Diamagnetism and the Landau bound combined

A particle in the plane has H = Π² + V, where Π = p − A and ħ = 2m = 1. The field curl A is B = r² + 4, and V = 3r² − 1/r. Enclose its lowest energy E₀ over all angular momenta.

Bounds are rounded outwards (lower ones down, upper ones up). Gaps and percentages come from the rounded numbers as printed.

As [Π₁, Π₂] = iB, Π² − B is a square. By the diamagnetic inequality also Π² ≥ div W − W² for any radial field W, with div W = W′ + W/r. Mixing them in shares θ and 1 − θ gives H ≥ U = V + θB + (1 − θ)(div W − W²).

θ = 0 with W = r + 1 has
  U = 3r² − 1/r + (−r² − 2r + 1 + 1/r) = 2r² − 2r + 1
  U − 1/2 = 2r² − 2r + 1/2 = 2(r − 1/2)² ≥ 0
so E₀ ≥ 1/2 = 0.5.

θ = 1/3 with W = r + 3/2 has
  U = 3r² − 1/r + (1/3)(r² + 4) + (2/3)(−r² − 3r − 1/4 + 3/(2r)) = 8r²/3 − 2r + 7/6
  U − 19/24 = 8r²/3 − 2r + 3/8 = (8/3)(r − 3/8)² ≥ 0
so E₀ ≥ 19/24 > 0.79.

Upper bound. Take A azimuthal, of size r³/4 + 2r. Radial states see the potential r⁶/16 + r⁴ + 7r² − 1/r. The state ψ = e^(−a²r²/2) has ⟨rⁿ⁺²⟩/⟨rⁿ⟩ = (n + 2)/(2a²) and ⟨r⟩ = √π/(2a), and kinetic energy a². So ⟨H⟩ = a² + 3/(8a⁶) + 2/a⁴ + 7/a² − √π·a, which has a minimum near a = 1.96, and a = 2 gives E₀ ≤ 4 + 3/512 + 1/8 + 7/4 − 2√π = 3011/512 − 2√π < 2.34.

So 0.79 ≤ E₀ ≤ 2.34, a gap of 30% of ⟨Π²⟩ (5.23). Numerically (uncertified) E₀ ≈ 2.176. On the same scale the lower bounds 0.50 and 0.79 miss it by 32% and 27%, and the upper by 3.1%.